Raising a lower bound one operator at a time: 4 electrons in 4 orbitals of fulminic acid with its N–C–H angle at 135°

Fulminic acid (CHNO, SMILES C#[N+][O-]), with its N–C–H angle set to 135°. It lies in the xy plane. Bond lengths in Å: C–N 1.15; N–O 1.18. We keep 4 electrons in 4 localized RHF/6-31G orbitals, and freeze the other 18. Filled in the mean field: 1 = πz(C–N), 2 = π(C–N). Empty: 3 = π*(C–N–O), 4 = πz*(C–N).

Let a_p and b_p remove an up and a down electron from orbital p, and E_pq = a_p†a_q + b_p†b_q. Then H = Σ h_pq E_pq + ½ Σ (pq|rs) (E_pq E_rs − δ_qr E_ps) is defined by these rounded integrals, with h_pq = h_qp and (pq|rs) = (qp|rs) = (rs|pq). Any others are set to zero. That can drop small repulsion integrals. With that and the rounding, this H is only a model of the active space. Energies are in millihartree.
h11 = −2109, h22 = −2056, h33 = −1584, h44 = −1584, h14 = 116, h23 = 118
(11|11) = 551, (11|22) = 487, (11|33) = 486, (11|44) = 517, (22|22) = 524, (22|33) = 507, (22|44) = 473, (33|33) = 540, (33|44) = 484, (44|44) = 522
(12|12) = 22, (13|13) = 16, (14|14) = 149, (23|23) = 147, (24|24) = 17, (34|34) = 21
(11|14) = −67, (11|23) = −53, (22|14) = −24, (22|23) = −17, (33|14) = −56, (33|23) = −52, (44|14) = −27, (44|23) = −21
(12|13) = −4, (12|34) = 18, (13|24) = 15, (13|34) = −3, (14|23) = 116, (24|34) = 2

E₀ is the lowest energy of this finite-basis H for N↑ = 2 up and N↓ = 2 down electrons. Write u_p = a_p†a_p and d_p = b_p†b_p for the occupations. ⟨H⟩ is linear in the moments, the expectation values of normal-ordered products, which make up the reduced density matrices (RDMs). As H is real, we can take the state to be real, so that a product and its adjoint have the same moment. We also average every state over exchanging up and down, so that ⟨d1⟩ = ⟨u1⟩ and so on. Minimizing ⟨H⟩ over all values of the moments that meet a chosen set of necessary conditions is a semidefinite program, and gives a lower bound (the variational 2-RDM method, or bootstrap).

The N-representability conditions that we impose are:
- Sum rules: ⟨(N↑ − 2)X⟩ = ⟨(N↓ − 2)X⟩ = 0, where X is 1, a_p†a_q or b_p†b_q.
- Box bounds: a product of occupations has a moment between 0 and 1, and any other moment is within ±0.5.
- ⟨A†A⟩ ≥ 0 for each single operator A that is a product of one or two creators or annihilators.
- The square O†O has ⟨O†O⟩ ≥ 0 for every real combination O of the operators in a chosen basis, so that their moment matrix ⟨A†B⟩ is positive semidefinite. It has a block for each way of changing N↑ and N↓, up to exchanging them: a†a (with b†b and 1), a†b, aa, ba, a†a†, a†b†, a and a†. Complete blocks give the P (pair), Q (hole pair) and G (particle–hole) conditions.

This H is small enough to diagonalize, so we do that first. To make a trial state, we take the main kets of the exact lowest state, and optimize and round their amplitudes. This trial state, which we don't normalize, gives an upper bound. In its kets, pq creates the singlet pair a_p†b_q† + a_q†b_p†, and pp creates a_p†b_p†.
ψ = 200|11 22⟩ − 24|11 33⟩ − 24|22 44⟩ − 11|14 23⟩ + 7|33 44⟩ + 5|12 34⟩ − 4|11 44⟩ − 3|11 23⟩ + 3|14 22⟩ − 3|22 33⟩
Its energy is U ≈ −5417.779, and its correlation energy, counted from its first ket, is 67. The orbitals hold 1.95, 1.95, 0.05 and 0.05 electrons. By the gap we mean U minus the lower bound, and by a gain or loss a rise or fall of the lower bound. We also solve with complete blocks beforehand, and use that bound and E₀ to judge our progress and decide when to stop.

We start with the operators that come nearest to annihilating ψ, those whose ⟨A†A⟩ in ψ is under 0.2 times its average over all states with this number and spin:
Block a†a: all but the constant, u1, u2, a3†a1, a3†a2, a4†a1, a4†a2, d1, d2, b3†b1, b3†b2, b4†b1 and b4†b2
Block a†b: all but a3†b1, a3†b2, a4†b1 and a4†b2
Block aa: all but a2a1
Block ba: all but b1a1, b2a1, b1a2 and b2a2
Block a†a†: all but a3†a4†
Block a†b†: all but a3†b3†, a3†b4†, a4†b3† and a4†b4†
Block a: a3, a4
Block a†: a1†, a2†
The bound is then −6148.

At each step we look for single operators or small groups that would rule out the current minimizer, and shortlist them, mainly by cheap estimates that use ψ. We try each candidate by solving again, and keep the one that raises the bound most per operator. Those that we show or work through are picked afterwards: the winner, and a sample that favours large gains and violations. Choices are made before rounding, and ties or very near ties are broken arbitrarily. Gains, losses and computed bounds follow from the rounded gaps, so a very small gain or loss shows as zero. Moments, matrix entries, weights and other diagnostics are each rounded from unrounded values, so they can disagree in the last digits, or show as zero when small. Numbers are computed in floating point unless they are called proved. Proved bounds are rounded outwards, and the windows between them come from the printed numbers, as do percentages. By the minimizer we mean the optimal moments, taken near their analytic centre if they aren't unique.

In tables, O combines the new operators, and perhaps some already in the basis, so that its square has a negative average at the minimizer.

Steps 1 to 3, showing only what we keep:
step | gap | add | O | ⟨O†O⟩ | in ψ | gain
1 | 730 | a3†a2 | a1†a4 − u3 + 0.7 a3†a2 | −0.91 | 0.47 | 429
2 | 301 | a4†a1 | u4 + b1†b4 + 0.8 a4†a1 | −0.81 | 0.50 | 199
3 | 101.9 | a4†a2 | b1†b3 + b2†b4 + 0.8 a4†a2 | −1.0 | 0.55 | 38.5

The dual solution is a certificate: it writes ⟨H⟩ as the bound plus nonnegative terms, such as weighted squares. A term's slack is its value in ψ, so the slacks add up to the gap and show where the bound, or ψ, falls short. In a tight certificate, an operator's square can therefore have a large weight only if the operator nearly annihilates ψ. A certificate's split into squares isn't unique, so squares that we quote in different places can come from different splits. If a square averages to −v at the minimizer, forcing it up to zero should raise the bound by about kv²/2, where k is its stiffness. A new operator often gains more than that, since it allows other squares too. One extra solve gives the stiffness of every square: 1/k = gᵀ(∇²Φ)⁻¹g, where g is the gradient of that average with respect to the independent moments, and Φ = −μ Σ log det is the interior-point solver's barrier, summed over the blocks and scalar inequalities, at the central path's point with μ = gap/200. These estimates can be a poor guide, so we leave them out at steps where box bounds account for much of the gap, and out of a step's table, or its set of worked examples, if that has an estimate far above the gap.

Step 4. The gap is 63.4. We try 22 candidates, and show 8.
Slack in each block or other part of the certificate, leaving out any that rounds to zero: box bounds 15, a†a 41, a†b 4, ba 1, a†b† 2.
Terms with most slack, taking at most one from each block: the square of b1†b4 + 0.98 b2†b3 + 0.38 a1†a4 + 0.38 a2†a3 + … with weight 428 has 21; 32(0.5 + ⟨a1†b1†b3a3⟩) has 16.
(a) The minimizer has ⟨a1†a2†a4a3⟩ = 0.18 (0.05 in ψ; coefficient −404 in ⟨H⟩, counting every term with this moment) and ⟨a1†b1†b4a4⟩ = −0.21 (−0.12 in ψ; coefficient 298 in ⟨H⟩). For A = a2†a3, B = b1†b4, C = a4†a1 and D = b3†b2,
⟨A†A⟩ = ⟨u3⟩ − ⟨u2u3⟩ = 0.05
⟨A†B⟩ = ⟨a1†b3†b2a4⟩ = 0.033, ⟨B†B⟩ = ⟨u4⟩ − ⟨u1u4⟩ = 0.05
⟨A†C⟩ = −⟨a1†a2†a4a3⟩ = −0.18, ⟨B†C⟩ = ⟨a1†b1†b4a4⟩ = −0.21, ⟨C†C⟩ = ⟨u1⟩ − ⟨u1u4⟩ = 0.95
⟨A†D⟩ = ⟨a2†b2†b3a3⟩ = −0.21, ⟨B†D⟩ = −⟨a1†a2†a4a3⟩ = −0.18, ⟨C†D⟩ = ⟨a1†b3†b2a4⟩ = 0.03, ⟨D†D⟩ = ⟨u2⟩ − ⟨u2u3⟩ = 0.95
So O = A + B + 0.4C + 0.4D has ⟨O†O⟩ = −0.14, against 0.11 in ψ.
Adding b3†b2 would give the enlarged matrix the lowest eigenvalue −0.061, whose eigenvector's square has stiffness 28000, which suggests a gain of 52. It gains 31.2.
(b) The minimizer has ⟨a1†b1†b3a3⟩ = −0.5 (−0.01 in ψ; coefficient 32 in ⟨H⟩), ⟨u1d1⟩ = 0.91 and ⟨u3d3⟩ = 0.00. For O = b3a3 + 0.4 b1a1,
⟨O†O⟩ = ⟨u3d3⟩ + 0.16⟨u1d1⟩ + 0.8⟨a1†b1†b3a3⟩ = 0.00 + 0.15 − 0.40 = −0.25, against 0.16 in ψ.
Adding b1a1 would give eigenvalue −0.25 and stiffness 3100, so we expect 97, except that a gain can't exceed the gap. It gains 18.7.
(c) The minimizer has ⟨u1⟩ = 0.95 and ⟨u3⟩ = 0.05. For O = a1†b1† + 0.4 a3†b3†,
⟨O†O⟩ = [1 − 2⟨u1⟩ + ⟨u1d1⟩] + 0.16[1 − 2⟨u3⟩ + ⟨u3d3⟩] + 0.8⟨a1†b1†b3a3⟩ = 0.01 + 0.14 − 0.40 = −0.25, against 0.16 in ψ.
Adding a3†b3† would give eigenvalue −0.25 and stiffness 3400, so we expect 106, except that a gain can't exceed the gap. It gains 18.7.
Gains from other candidates: a3†a1 → 17.2; b3†b1 → 17.6; b4†b2 → 7.1; a3†b1 → 15.0; a4†b1 → 7.1.
We keep b3†b2, which moves an electron from π(C–N) to π*(C–N–O).

Step 5. The gap is 32.2. We try 21 candidates, and show 6.
The off-diagonal moments that lower the minimizer's energy most, relative to ψ, are ⟨a1†b1†b3a3⟩ = −0.5 (−0.01 in ψ; coefficient 32 in ⟨H⟩), ⟨a1†a2†a4a3⟩ = 0.09 (0.05 in ψ; coefficient −404 in ⟨H⟩) and ⟨a1†b2†b3a4⟩ = −0.091 (−0.079 in ψ; coefficient 464 in ⟨H⟩).
The minimizer has ⟨a1†b1†b3a3⟩ = −0.5 (−0.01 in ψ; coefficient 32 in ⟨H⟩), ⟨u1⟩ = 0.96, ⟨u3⟩ = 0.03 and ⟨u1d3⟩ = 0.03. For O = a1†b3 − 0.4 a3†b1,
⟨O†O⟩ = [⟨u3⟩ − ⟨u1d3⟩] + 0.16[⟨u1⟩ − ⟨u1d3⟩] + 0.8⟨a1†b1†b3a3⟩ = 0.00 + 0.15 − 0.40 = −0.25, against 0.15 in ψ.
Adding a3†b1 would constrain ⟨a1†b1†b3a3⟩, whose box-bound term has slack 15.5. It gains 15.2.
Other candidates:
add | O | ⟨O†O⟩ | in ψ | gain
a3†a1 | b1†b3 + 0.4 a3†a1 | −0.23 | 0.15 | 16.5
b4†b1 | a2†a3 + b2†b3 + 0.2 a4†a1 + 0.2 b4†b1 + 0.1 a3†a2 + 0.1 b3†b2 | −0.017 | 0.012 | 6.0
a4†b1 | a1†b4 + 0.8 a2†b3 − 0.2 a4†b1 | −0.017 | 0.018 | 0.4
b1a1 | b3a3 + 0.4 b1a1 | −0.25 | 0.16 | 14.2
a3†b3† | a1†b1† + 0.4 a3†b3† | −0.24 | 0.16 | 15.2
We keep a3†a1, which moves an electron from πz(C–N) to π*(C–N–O).

Step 6. The gap is 15.73. We try 24 candidates, and show 12.
Slack by part: box bounds 0.1, single operators 0.2, a†a 11.9, a†b 1.1, aa 0.1, ba 0.6, a†a† 0.1, a†b† 1.6.
(a) The minimizer has ⟨a1†a2†a4a3⟩ = 0.087 (0.054 in ψ; coefficient −404 in ⟨H⟩) and ⟨a2†b2†b3a3⟩ = −0.136 (−0.118 in ψ; coefficient 294 in ⟨H⟩). For A = a2†a3, B = b3†b2, C = a4†a1 and D = b4†b1,
⟨A†A⟩ = ⟨u3⟩ − ⟨u2u3⟩ = 0.0300
⟨A†B⟩ = ⟨a2†b2†b3a3⟩ = −0.136, ⟨B†B⟩ = ⟨u2⟩ − ⟨u2u3⟩ = 0.97
⟨A†C⟩ = −⟨a1†a2†a4a3⟩ = −0.087, ⟨B†C⟩ = ⟨a1†b3†b2a4⟩ = 0.02, ⟨C†C⟩ = ⟨u1⟩ − ⟨u1u4⟩ = 0.96
⟨A†D⟩ = ⟨a1†b2†b3a4⟩ = −0.091, ⟨B†D⟩ = −⟨a1†a3†a4a2⟩ = 0.02, ⟨C†D⟩ = ⟨a1†b4†b1a4⟩ = 0.00, ⟨D†D⟩ = ⟨u1⟩ − ⟨u1u4⟩ = 0.96
So O = A + 0.14B + 0.1C + 0.1D has ⟨O†O⟩ = −0.0043, against 0.0040 in ψ.
Adding b4†b1 would give eigenvalue −0.014 and stiffness 85000, so we expect 8.3. It gains 5.94.
(b) The minimizer has ⟨u1d4⟩ = 0.0220 (0.010 in ψ), ⟨a1†b1†b4a4⟩ = −0.1324 (−0.118 in ψ; coefficient 298 in ⟨H⟩), ⟨u1⟩ = 0.961 and ⟨u4⟩ = 0.0394. For O = a1†b4 − 0.14 a4†b1,
⟨O†O⟩ = [⟨u4⟩ − ⟨u1d4⟩] + 0.0196[⟨u1⟩ − ⟨u1d4⟩] + 0.28⟨a1†b1†b4a4⟩ = 0.01740 + 0.01840 − 0.03707 = −0.00127, against 0.0013 in ψ.
Adding a4†b1 would give eigenvalue −0.0061 and stiffness 7300, so we expect 0.14. It gains 0.20.
(c) The minimizer has ⟨u3d3⟩ = 0.000 (0.015 in ψ), ⟨u2d2⟩ = 0.95 and ⟨a2†b2†b3a3⟩ = −0.14. For O = b3a3 + 0.1 b2a2,
⟨O†O⟩ = ⟨u3d3⟩ + 0.01⟨u2d2⟩ + 0.2⟨a2†b2†b3a3⟩ = 0.0000 + 0.0095 − 0.0280 = −0.0185, against 0.0011 in ψ.
Adding b2a2 would give eigenvalue −0.023 and stiffness 4600, so we expect 1.2. It gains 1.22.
Gains from other candidates: u1 and u2 → 2.19; u1, u2 and b4†b1 → 7.93; d1 → 0.10; a4†b2 → 0.91; b1a1 → 0.64; a3†b3† → 1.29; a3†b4† → 0.26; a4†b3† → 0.26; a4†b4† → 0.94.
We keep b4†b1, which moves an electron from πz(C–N) to πz*(C–N). To see why a1†a4 and b4†b1 go together, note that a1†a4|22 44⟩ = b4†b1|11 22⟩. These kets have amplitudes −24 and 200 in ψ, so they cancel in a1†a4 + 0.12 b4†b1. Its square averages to 0.010 in ψ, against 0.024 for a1†a4 alone. The new certificate has b4†b1 in the square of a1†a4 + 0.78 a2†a3 + 0.67 b2†b3 + 0.25 b4†b1 + …, with weight 303, and its cross terms with b4†b1 supply 149 of the coefficient 298 of ⟨a1†b1†b4a4⟩ in ⟨H⟩.

Step 7. The gap is 9.79. We try 23 candidates, and show 12.
Terms with most slack: the square of b2†b4 + 0.92 b1†b3 + 0.48 b4†b3 + 0.47 b1†b2 + … with weight 155 has 2.3; the square of a2†b4 + 0.89 a1†b3 − 0.72 a2†b1 + 0.72 a1†b2 + … with weight 37 has 0.9.
(a) The minimizer has ⟨u3d3⟩ = 0.001 (0.015 in ψ), ⟨a2†b2†b3a3⟩ = −0.148 (−0.118 in ψ; coefficient 294 in ⟨H⟩) and ⟨u2d2⟩ = 0.95. For O = b3a3 + 0.2 b2a2,
⟨O†O⟩ = ⟨u3d3⟩ + 0.04⟨u2d2⟩ + 0.4⟨a2†b2†b3a3⟩ = 0.001 + 0.038 − 0.059 = −0.020, against 0.0064 in ψ.
Adding b2a2 would give eigenvalue −0.028 and stiffness 4000, so we expect 1.6. It gains 1.29.
(b) The minimizer has ⟨u2d2⟩ = 0.946 (0.965 in ψ) and ⟨a2†b2†b3a3⟩ = −0.148 (−0.118 in ψ; coefficient 294 in ⟨H⟩). For A = a2†b2† and B = a3†b3†,
⟨A†A⟩ = 1 − 2⟨u2⟩ + ⟨u2d2⟩ = 0.010
⟨A†B⟩ = ⟨a2†b2†b3a3⟩ = −0.148, ⟨B†B⟩ = 1 − 2⟨u3⟩ + ⟨u3d3⟩ = 0.94
So O = A + 0.2B has ⟨O†O⟩ = −0.012, against 0.0066 in ψ.
Adding a3†b3† would give eigenvalue −0.023 and stiffness 4500, so we expect 1.2. It gains 1.27.
Gains from other candidates: u1 and u2 → 1.99; u1, u2 and d1 → 2.05; u2 and d1 → 2.05; b4†b2 → 0.66; a3†b2 → 1.06; a4†b1 → 0.90; a4†b2 → 0.65; b1a1 → 0.99; a3†b3† and a4†b4† → 2.46; a4†b4† → 1.28.
We keep b2a2, which takes a pair from π(C–N). Note that b3a3|11 33⟩ = b2a2|11 22⟩. These kets have amplitudes −24 and 200 in ψ, so they cancel in b3a3 + 0.12 b2a2. Its square averages to 0.00063 in ψ, against 0.015 for b3a3 alone. The new certificate has b2a2 in the square of b3a3 + 0.28 b4a4 + 0.16 b2a2 + …, with weight 65, and its cross terms with b2a2 supply 5.7 of the coefficient 34 of ⟨a2†b2†b4a4⟩ in ⟨H⟩.

Step 8. The gap is 8.50. We try 24 candidates, and show 9.
Off the diagonal, the energy is lowered most by ⟨a1†b1†b4a4⟩ = −0.146 (−0.118 in ψ; coefficient 298 in ⟨H⟩), ⟨a2†b2†b3a3⟩ = −0.138 (−0.118 in ψ; coefficient 294 in ⟨H⟩), ⟨a1†a2†a4a3⟩ = 0.067 (0.054 in ψ; coefficient −404 in ⟨H⟩) and ⟨d1a2†a3⟩ = 0.009 (−0.013 in ψ; coefficient −212 in ⟨H⟩).
add | lowest eigenvector of the enlarged matrix | eigenvalue −v | eigenvector's square in ψ | k | kv²/2 | gain
u1, d1, d2 | 0.5 d2 + 0.5 a2†a3 + 0.3 a1†a4 − 0.3 d1 + … | −0.015 | 0.0029 | 15000 | 1.7 | 2.17
u1, d2 | 0.4 u1 − 0.4 d2 − 0.4 a2†a3 + 0.3 u4 + … | −0.012 | 0.0019 | 22000 | 1.6 | 2.08
u2 | 0.7 a1†a4 + 0.6 b1†b4 − 0.3 b2†b3 − 0.03 u2 + … | −0.00082 | 0.0020 | 66000 | 0.02 | 0.12
d2 | 0.7 b1†b4 + 0.6 a1†a4 − 0.3 a2†a3 − 0.03 d2 + … | −0.00082 | 0.0020 | 66000 | 0.02 | 0.12
a3†b2, a4†b1 | 0.8 a1†b4 + 0.6 a2†b3 − 0.1 a4†b1 − 0.1 a3†b2 + … | −0.026 | 0.0035 | 1600 | 0.54 | 1.12
b1a1 | 0.9 b4a4 + 0.4 b3a3 + 0.2 b1a1 + 0.09 b2a2 + … | −0.020 | 0.0021 | 4200 | 0.84 | 0.46
a3†b3† | 0.9 a2†b2† + 0.3 a1†b1† + 0.3 a2†b3† + 0.1 a3†b3† + … | −0.016 | 0.0075 | 8100 | 1.0 | 1.30
a3†b3†, a4†b4† | 0.7 a1†b1† + 0.6 a2†b2† + 0.2 a2†b3† + 0.2 a3†b2† + … | −0.027 | 0.0041 | 2200 | 0.80 | 2.46
a4†b4† | 0.9 a1†b1† + 0.2 a2†b2† − 0.2 a1†b4† + 0.1 a4†b4† + … | −0.018 | 0.0040 | 8700 | 1.4 | 1.03
We keep a3†b3†, which puts a pair into π*(C–N–O). Note that a2†b2†|11 33⟩ = a3†b3†|11 22⟩. These kets have amplitudes −24 and 200 in ψ, so they cancel in a2†b2† + 0.12 a3†b3†. Its square averages to 0.00080 in ψ, against 0.015 for a2†b2† alone. The new certificate has a3†b3† in the square of a2†b2† + 0.14 a3†b3† + 0.12 a1†b1† + 0.11 a2†b3† + …, with weight 152, and its cross terms with a3†b3† supply 5.2 of the coefficient 32 of ⟨a1†b1†b3a3⟩ in ⟨H⟩.

Step 9. The gap is 7.20. We try 23 candidates.
Slack by part: single operators 0.1, a†a 4.6, a†b 0.3, aa 0.1, ba 0.3, a†a† 0.1, a†b† 1.7.
As a check, we then solve for each operator not yet in block a†a, with these gains: the constant → 0.16; u1 → 0.22; u2 → 0.19; d1 → 0.22; d2 → 0.19; b3†b1 → 0.79; b4†b2 → 0.78.
And for each not yet in block a†b: a3†b1 → 0.09; a3†b2 → 0.34; a4†b1 → 1.25; a4†b2 → 0.01.
And for each not yet in block ba: b1a1 → 0.30; b2a1 → 0.00; b1a2 → 0.00.
And for each not yet in block a†b†: a3†b4† → 0.25; a4†b3† → 0.25; a4†b4† → 1.16.
The best of these is also the best of our candidates. We keep a4†b1, which moves an electron from πz(C–N) to πz*(C–N) and flips its spin. Note that a1†b4|22 44⟩ = −a4†b1|11 22⟩. These kets have amplitudes −24 and 200 in ψ, so they cancel in a1†b4 − 0.12 a4†b1. Its square averages to 0.0010 in ψ, against 0.015 for a1†b4 alone. The new certificate has a4†b1 in the square of a1†b4 + 0.54 a1†b1 + 0.47 a4†b4 − 0.15 a4†b1 + …, with weight 189, and its cross terms with a4†b1 supply 55 of the coefficient 298 of ⟨a1†b1†b4a4⟩ in ⟨H⟩.

Step 10. The gap is 5.95. We try 20 candidates, and show 6.
add | eigenvector | −v | in ψ | k | kv²/2 | gain
u1 | 0.7 b1†b4 + 0.7 a1†a4 − 0.2 a2†a3 − 0.05 u1 + … | −0.0027 | 0.0022 | 16000 | 0.06 | 0.23
b3†b1 | 0.7 b2†b4 − 0.4 a1†a3 − 0.4 a2†a4 − 0.09 b3†b1 + … | −0.0047 | 0.0045 | 40000 | 0.44 | 0.66
a3†b2 | 0.7 a1†b4 + 0.7 a2†b3 − 0.1 a4†b1 − 0.1 a3†b2 + … | −0.0092 | 0.0014 | 6900 | 0.29 | 0.27
a4†b2 | 0.9 a1†b3 + 0.3 a1†b2 + 0.3 a4†b3 − 0.05 a4†b2 + … | −0.00072 | 0.0020 | 52000 | 0.01 | 0.02
b1a1 | 0.7 b3a3 + 0.7 b4a4 + 0.1 b1a1 + 0.1 b2a2 + … | −0.010 | 0.0024 | 5000 | 0.25 | 0.27
a4†b4† | 0.7 a1†b1† + 0.7 a2†b2† + 0.1 a4†b4† + 0.1 a3†b3† + … | −0.011 | 0.0026 | 6500 | 0.39 | 0.43
We keep b3†b1, which moves an electron from πz(C–N) to π*(C–N–O). Note that b2†b4|14 23⟩ = −b3†b1|11 22⟩. These kets have amplitudes −11 and 200 in ψ, so they cancel in b2†b4 − 0.055 b3†b1. Its square averages to 0.0020 in ψ, against 0.0050 for b2†b4 alone.

Step 11. The gap is 5.29. We try 19 candidates, and show 7.
Terms with most slack: the square of b2†b4 + 0.84 b4†b3 + 0.84 b1†b2 + 0.82 b1†b3 + … with weight 205 has 1.5; the square of a2†b2† + 0.16 a1†b1† + 0.16 a2†b3† + 0.16 a3†b2† + … with weight 121 has 0.43; the square of a1†b4 + 0.52 a1†b1 + 0.41 a4†b4 − 0.14 a4†b1 + … with weight 165 has 0.40.
add | eigenvector | −v | in ψ | k | kv²/2 | gain
1 | 0.5 a1†a4 + 0.5 b1†b4 − 0.5 a2†a3 − 0.06 + … | −0.0038 | 0.0030 | 26000 | 0.19 | 0.33
u1 | 0.6 b1†b4 + 0.5 a1†a4 − 0.4 a2†a3 − 0.06 u1 + … | −0.0039 | 0.0032 | 24000 | 0.18 | 0.35
d1 | 0.6 a1†a4 + 0.5 b1†b4 − 0.4 b2†b3 − 0.06 d1 + … | −0.0039 | 0.0032 | 24000 | 0.18 | 0.35
a3†b2 | 0.7 a1†b4 + 0.6 a2†b3 + 0.1 a1†b1 − 0.1 a3†b2 + … | −0.0075 | 0.0021 | 6700 | 0.19 | 0.22
b1a1 | 0.8 b3a3 + 0.6 b4a4 + 0.1 b2a2 + 0.1 b1a1 + … | −0.0063 | 0.0020 | 5300 | 0.11 | 0.12
b2a1 | 0.9 b3a4 − 0.3 b4a3 + 0.2 b4a2 + 0.06 b2a1 + … | −0.00027 | 0.0012 | 16000 | <0.01 | 0.00
a4†b4† | 0.8 a1†b1† + 0.5 a2†b2† − 0.1 a1†b4† + 0.1 a4†b4† + … | −0.010 | 0.0021 | 7700 | 0.39 | 0.30
We keep u1, which counts the up electrons in πz(C–N).

Step 12. The gap is 4.94. We try 12 candidates, and show 9.
Slack by part: box bounds 0.07, single operators 0.14, a†a 3.14, a†b 0.58, aa 0.05, ba 0.23, a†a† 0.05, a†b† 0.68.
(a) The minimizer has ⟨a1†b1†b3a3⟩ = −0.059 (−0.01 in ψ; coefficient 32 in ⟨H⟩), ⟨a2†b2†b3a3⟩ = −0.135 (−0.118 in ψ; coefficient 294 in ⟨H⟩), ⟨u1d1⟩ = 0.96, ⟨u2d2⟩ = 0.96, ⟨u3d3⟩ = 0.0190 and ⟨a1†b1†b2a2⟩ = 0.01. For O = b3a3 + 0.14 b2a2 + 0.06 b1a1,
⟨O†O⟩ = ⟨u3d3⟩ + 0.0196⟨u2d2⟩ + 0.0036⟨u1d1⟩ + 0.28⟨a2†b2†b3a3⟩ + 0.12⟨a1†b1†b3a3⟩ + 0.0168⟨a1†b1†b2a2⟩ = 0.0190 + 0.0188 + 0.0035 − 0.0378 − 0.0071 + 0.0002 = −0.0034, against 0.0027 in ψ.
Adding b1a1 would give eigenvalue −0.011 and stiffness 4400, so we expect 0.27. It gains 0.18.
(b) The minimizer has ⟨a1†b1†b3a3⟩ = −0.06 (−0.01 in ψ; coefficient 32 in ⟨H⟩) and ⟨a1†b1†b4a4⟩ = −0.139 (−0.118 in ψ; coefficient 298 in ⟨H⟩). For A = a1†b1†, B = a2†b2†, C = a3†b3† and D = a4†b4†,
⟨A†A⟩ = 1 − 2⟨u1⟩ + ⟨u1d1⟩ = 0.016
⟨A†B⟩ = ⟨a1†b1†b2a2⟩ = 0.0064, ⟨B†B⟩ = 1 − 2⟨u2⟩ + ⟨u2d2⟩ = 0.020
⟨A†C⟩ = ⟨a1†b1†b3a3⟩ = −0.059, ⟨B†C⟩ = ⟨a2†b2†b3a3⟩ = −0.135, ⟨C†C⟩ = 1 − 2⟨u3⟩ + ⟨u3d3⟩ = 0.96
⟨A†D⟩ = ⟨a1†b1†b4a4⟩ = −0.139, ⟨B†D⟩ = ⟨a2†b2†b4a4⟩ = −0.048, ⟨C†D⟩ = ⟨a3†b3†b4a4⟩ = 0.01, ⟨D†D⟩ = 1 − 2⟨u4⟩ + ⟨u4d4⟩ = 0.97
So O = A + 0.7B + 0.2C + 0.2D has ⟨O†O⟩ = −0.018, against 0.014 in ψ.
Adding a4†b4† would give eigenvalue −0.014 and stiffness 6200, so we expect 0.61. It gains 0.37.
Gains from other candidates: the constant → 0.30; u2 → 0.30; u2, d1 and d2 → 0.31; d1 → 0.15; d2 → 0.31; b4†b2 → 0.16; a3†b2 → 0.19.
We keep a4†b4†, which puts a pair into πz*(C–N).

Step 13. The gap is 4.57. We try 13 candidates, and show 8.
(a) The minimizer has ⟨u1d2⟩ = 0.950 (0.958 in ψ) and ⟨a1†b2†b4a3⟩ = −0.056 (−0.025 in ψ; coefficient 60 in ⟨H⟩). For A = a1†b2†, B = a4†b3† and C = a3†b4†,
⟨A†A⟩ = 1 − ⟨u1⟩ − ⟨u2⟩ + ⟨u1d2⟩ = 0.0060
⟨A†B⟩ = ⟨a1†b2†b3a4⟩ = −0.072, ⟨B†B⟩ = 1 − ⟨u3⟩ − ⟨u4⟩ + ⟨u3d4⟩ = 0.95
⟨A†C⟩ = ⟨a1†b2†b4a3⟩ = −0.056, ⟨B†C⟩ = ⟨a3†b4†b3a4⟩ = 0.01, ⟨C†C⟩ = 1 − ⟨u3⟩ − ⟨u4⟩ + ⟨u3d4⟩ = 0.95
So O = A + 0.07B + 0.06C has ⟨O†O⟩ = −0.0026, against 0.0020 in ψ.
Adding a3†b4† and a4†b3† would give eigenvalue −0.0081 and stiffness 8600, so we expect 0.28. They gain 0.32, and separately they gain 0.03 and 0.03.
(b) The minimizer has ⟨a1†b2†b4a3⟩ = −0.056 (−0.025 in ψ; coefficient 60 in ⟨H⟩) and ⟨a1†b1†b4a4⟩ = −0.138 (−0.118 in ψ; coefficient 298 in ⟨H⟩). For A = a1†b4, B = a2†b3, C = a3†b2 and D = a4†b1,
⟨A†A⟩ = ⟨u4⟩ − ⟨u1d4⟩ = 0.021
⟨A†B⟩ = −⟨a1†b3†b4a2⟩ = 0.0052, ⟨B†B⟩ = ⟨u3⟩ − ⟨u2d3⟩ = 0.020
⟨A†C⟩ = −⟨a1†b2†b4a3⟩ = 0.056, ⟨B†C⟩ = −⟨a2†b2†b3a3⟩ = 0.136, ⟨C†C⟩ = ⟨u2⟩ − ⟨u2d3⟩ = 0.96
⟨A†D⟩ = −⟨a1†b1†b4a4⟩ = 0.138, ⟨B†D⟩ = −⟨a1†b2†b4a3⟩ = 0.056, ⟨C†D⟩ = −⟨a1†b3†b4a2⟩ = 0.01, ⟨D†D⟩ = ⟨u1⟩ − ⟨u1d4⟩ = 0.96
So O = A + B − 0.2C − 0.2D has ⟨O†O⟩ = −0.025, against 0.0059 in ψ.
Adding a3†b2 would give eigenvalue −0.012 and stiffness 10000, so we expect 0.72. It gains 1.11.
Gains from other candidates: the constant → 0.28; u2 → 0.28; d1 → 0.24; b4†b2 → 0.14; b1a1 → 0.18; a3†b4† → 0.03.
We keep a3†b2, which moves an electron from π(C–N) to π*(C–N–O) and flips its spin. The new certificate has a3†b2 in the square of a1†b4 + 0.62 a2†b3 − 0.23 a2†b2 − 0.11 a3†b2 + …, with weight 119, and its cross terms with a3†b2 supply 25 of the coefficient 60 of ⟨a1†b2†b4a3⟩ in ⟨H⟩.

Step 14. The gap is 3.46. We try 11 candidates, and show 8.
add | eigenvector | −v | in ψ | k | kv²/2 | gain
1 | 0.5 u1 − 0.4 b2†b3 − 0.4 b1†b4 − 0.5 + … | −0.0023 | 0.0010 | 110000 | 0.29 | 0.40
d1 | 0.5 a1†a4 − 0.5 b1†b4 + 0.4 a2†a3 − 0.3 d1 + … | −0.0012 | 0.0013 | 160000 | 0.12 | 0.13
d2 | 0.5 d2 − 0.5 u1 − 0.4 u4 + 0.4 d3 + … | −0.0054 | 0.0012 | 23000 | 0.34 | 0.44
a3†b1 | a2†b4 − 0.2 a2†b1 − 0.1 a3†b4 − 0.09 a3†b1 + … | −0.0046 | 0.0015 | 25000 | 0.26 | 0.23
a4†b2 | 0.9 a1†b3 + 0.3 a1†b2 − 0.2 a2†b4 − 0.08 a4†b2 + … | −0.0026 | 0.0013 | 29000 | 0.10 | 0.13
b1a1 | 0.8 b4a4 + 0.6 b3a3 + 0.1 b1a1 + 0.09 b2a2 + … | −0.010 | 0.0006 | 14000 | 0.70 | 0.68
a3†b4† | 0.9 a2†b1† − 0.3 a3†b1† + 0.2 a2†b4† + 0.07 a3†b4† + … | −0.0026 | 0.0013 | 35000 | 0.12 | 0.09
a4†b3† | 0.9 a1†b2† − 0.3 a1†b3† + 0.2 a4†b2† + 0.07 a4†b3† + … | −0.0026 | 0.0013 | 35000 | 0.12 | 0.09
We keep b1a1, which takes a pair from πz(C–N).

Step 15. The gap is 2.777. We try 13 candidates, and show 10.
Terms with most slack: the square of b1†b4 + 0.96 b2†b3 + 0.95 a1†a4 + 0.91 a2†a3 + … with weight 218 has 0.9.
add | eigenvector | −v | in ψ | k | kv²/2 | gain
u2 | 0.4 b2†b3 + 0.4 b1†b4 + 0.4 u2 − 0.4 u1 + … | −0.0053 | 0.0023 | 27000 | 0.38 | 0.477
u2, d1, d2 | 0.3 u1 − 0.3 u2 + 0.3 d1 − 0.3 d2 + … | −0.010 | 0.0012 | 13000 | 0.65 | 0.614
d2 | 0.5 d2 − 0.5 u1 − 0.4 u4 + 0.4 d3 + … | −0.0062 | 0.0011 | 26000 | 0.50 | 0.614
a3†b1 | a2†b4 − 0.2 a2†b1 − 0.1 a3†b4 − 0.09 a3†b1 + … | −0.0062 | 0.0016 | 19000 | 0.37 | 0.283
a4†b2 | a1†b3 + 0.2 a1†b2 + 0.1 a4†b3 − 0.09 a4†b2 + … | −0.0062 | 0.0016 | 19000 | 0.37 | 0.275
b2a1 | 0.9 b3a4 − 0.4 b4a3 + 0.1 b2a4 + 0.08 b2a1 + … | −0.0028 | 0.0012 | 17000 | 0.067 | 0.045
b1a2 | 0.9 b4a3 − 0.4 b3a4 + 0.1 b4a2 + 0.08 b1a2 + … | −0.0028 | 0.0012 | 17000 | 0.067 | 0.045
a3†b4† | 0.9 a2†b1† − 0.2 a3†b1† + 0.2 a2†b4† + 0.09 a3†b4† + … | −0.0038 | 0.0019 | 21000 | 0.15 | 0.168
a3†b4†, a4†b3† | 0.7 a1†b2† + 0.7 a2†b1† − 0.1 a1†b3† − 0.1 a3†b1† + … | −0.0073 | 0.0017 | 8600 | 0.23 | 0.215
a4†b3† | 0.9 a1†b2† − 0.2 a1†b3† + 0.2 a4†b2† + 0.09 a4†b3† + … | −0.0038 | 0.0019 | 21000 | 0.15 | 0.168
We keep d2, which counts the down electrons in π(C–N).

With 15 operators added, the bound is −5419.942 and the gap is 2.163. We stop here, because little is left to gain in this way.

To judge what completing one block would gain, we can add up kv²/2 over the negative eigenvectors that it would have at the last minimizer:
block | lowest eigenvalue | Σ kv²/2 | gain
a†a | −0.000038 | 0.001 | 0.004
a†b | −0.0051 | 0.37 | 0.159
aa | 0 | 0 | 0.000
ba | −0.0043 | 0.23 | 0.123
a†a† | 0 | 0 | 0.000
a†b† | −0.0043 | 0.21 | 0.123
Completing every block, which gives all of P, Q and G, would leave a gap of 2.001. Adding the T1 and T2 conditions as well, ⟨O†O + OO†⟩ ≥ 0 for every cubic O, would leave 0.612.

To see which of the first 14 choices still matter, we take each out of the final basis in turn:
operators | gain when added | loss if removed now
a3†a2 | 429 | 6.68
a4†a1 | 199 | 6.58
a4†a2 | 38.5 | 0.066
b3†b2 | 31.2 | 6.68
a3†a1 | 16.5 | 0.011
b4†b1 | 5.94 | 6.58
b2a2 | 1.29 | 0.92
a3†b3† | 1.30 | 0.87
a4†b1 | 1.25 | 1.97
b3†b1 | 0.66 | 0.015
u1 | 0.35 | 0.624
a4†b4† | 0.37 | 0.92
a3†b2 | 1.11 | 1.98
b1a1 | 0.68 | 0.86

Call an orbital full if it holds over 1.5 electrons in ψ, empty if under 0.5, and otherwise half-full. This is what the bound loses when a whole class of operators is taken out of the basis, leaving aside the constant and any linear operators:
takes electrons from | puts them into | operators | loss
full | full | 10 | 5.72
empty | full | 12 | 475
full | empty | 9 | 455
empty | empty | 12 | 3.72
empty, full | – | 12 | 0.013
empty, empty | – | 5 | 1.21
full, full | – | 2 | 1.21
– | full, full | 5 | 1.22
– | empty, full | 12 | 0.014
– | empty, empty | 2 | 1.22

The sum-of-squares certificate for the conditions that we chose, rounded to rational numbers and verified in exact arithmetic, proves E₀ ≥ −5419.943. These are some of its main squares:
weight | operator | slack
393 | b1†b4 + 0.62 a1†a4 + 0.42 b2†b3 + 0.17 a3†a2 + … | 0.70
374 | a2†a3 + 0.62 b2†b3 + 0.38 a1†a4 + 0.17 b4†b1 + … | 0.64
110 | a2†b3 + 0.99 a1†b4 − 0.15 a3†b2 − 0.15 a4†b1 + … | 0.06
75 | a1†b1† + 0.91 a2†b2† + 0.15 a4†b4† + 0.13 a3†b3† + … | 0.05
75 | b3a3 + 0.9 b4a4 + 0.14 b2a2 + 0.13 b1a1 + … | 0.04
42 | b4†b3 + 0.99 b1†b2 + 0.83 a4†a3 + 0.83 a1†a2 + … | 0.05
Since b1†b4 puts an electron into the nearly full πz(C–N), it nearly annihilates ψ, and its square averages to only 0.024 there.

With the trial state, we have proved −5419.943 ≤ E₀ ≤ −5417.778, a window of 2.165, or 3.2% of ψ's correlation energy. Our earlier diagonalization gave E₀ ≈ −5417.913, so the lower bound is off by 2.030 and the upper by 0.135.